Lowest level of a hexomino with repulsive walls

· A · ·
B C D E
· F · ·

In the union of these 6 unit squares, a particle has the energy ∫|∇ψ|² + ∮αψ², so that ∂ψ/∂n + αψ = 0 on the boundary. Here α = 1 on every wall. Bound the lowest eigenvalue λ, in the continuum. How does λ respond to a change of one wall?

Bounds are rounded outwards (lower ones down, upper ones up). Gaps come from the printed bounds.

A constant ψ gives λ ≤ (1×14)/6 = 7/3. Along a straight run of squares, the energy per unit probability is at least the lowest level of an interval with the same length and end coefficients.

direction | runs | length | α at the ends | level ≥
along x | A, F | 1 | 1, 1 | 1.7070
along x | BCDE | 4 | 1, 1 | 0.2899
along y | ACF | 3 | 1, 1 | 0.4340
along y | B, D, E | 1 | 1, 1 | 1.7070

No square's two runs are cheaper than C's, so slicing gives λ ≥ 0.7239.

From above, try a piecewise bilinear ψ with these corner values:

 ·  9  9  ·  ·
 9 18 19 12  6
 9 18 19 12  6
 ·  9  9  ·  ·

Summed over A to F, ∫|∇ψ|² = (544 + 486 + 6 + 294 + 216 + 544)/6 = 1045/3 and ∫ψ² = (7078 + 6804 + 12324 + 8796 + 3024 + 7078)/36 = 11276/9. The integral of ψ² is 6301/3 where α = 1. So λ ≤ 11019/5638 ≤ 1.955.

Hersch's method gives each shared edge its own number p, and adds p∫ψ² over that edge to the energy on one side and −p∫ψ² on the other, which changes nothing in total. Each square then separates into intervals with these Robin coefficients at their ends (α at walls), and λ is at least the lowest square's level. The table gives each interval's two coefficients and its ground state, with rounded constants and coordinates measured within the square, and adds up the exact levels, each rounded down.

square | x ends: ground state | y ends: ground state | level ≥
A | (1, 1): cos(1.31x − 0.65) | (−0.502, 1): sinh(0.0586(1−y) + 0.059) | 1.7070 − 0.0035 = 1.7035
B | (1, −0.502): sinh(0.0586x + 0.059) | (1, 1): cos(1.31y − 0.65) | −0.0035 + 1.7070 = 1.7035
C | (0.502, 0.337): cos(0.882x − 0.52) | (0.502, 0.502): cos(0.962y − 0.48) | 0.7783 + 0.9253 = 1.7036
D | (−0.337, 0.502): sinh(0.0629(1−x) + 0.13) | (1, 1): cos(1.31y − 0.65) | −0.0040 + 1.7070 = 1.7030
E | (−0.502, 1): sinh(0.0586(1−x) + 0.059) | (1, 1): cos(1.31y − 0.65) | −0.0035 + 1.7070 = 1.7035
F | (1, 1): cos(1.31x − 0.65) | (1, −0.502): sinh(0.0586y + 0.059) | 1.7070 − 0.0035 = 1.7035

Hence λ ≥ 1.7030, set by D. Subdividing tightens this. Each row below uses the optimal p on its grid for the lower bound, and Rayleigh–Ritz with piecewise biquadratic functions for the upper one. Graded parts grow as 1:3:5:… from both ends.

parts per side | numbers p | functions | lower | upper | gap/upper | time
1 | 5 | 39 | 1.7035 | 1.7081 | 0.27% | 9 ms
2 equal | 34 | 125 | 1.7037 | 1.7076 | 0.23% | 10 ms
4 graded | 164 | 441 | 1.70643 | 1.70726 | 0.049% | 20 ms
8 graded | 712 | 1649 | 1.70701 | 1.70724 | 0.013% | 40 ms
16 graded | 2960 | 6369 | 1.707173 | 1.707229 | 0.0033% | 0.2 s

With a single wall changed, the same two methods give these enclosures of λ, for seven of the twelve walls.

wall | α | lower | upper
top of B | 1 → 0 | 1.528 | 1.529
left of F | 1 → 0 | 1.526 | 1.527
right of F | 1 → 0 | 1.523 | 1.524
top of DE | 1 → 0 | 1.307 | 1.308
right of A | 1 → 0 | 1.523 | 1.524
bottom of B | 1 → 0 | 1.528 | 1.529
top of A | 1 → 0 | 1.578 | 1.579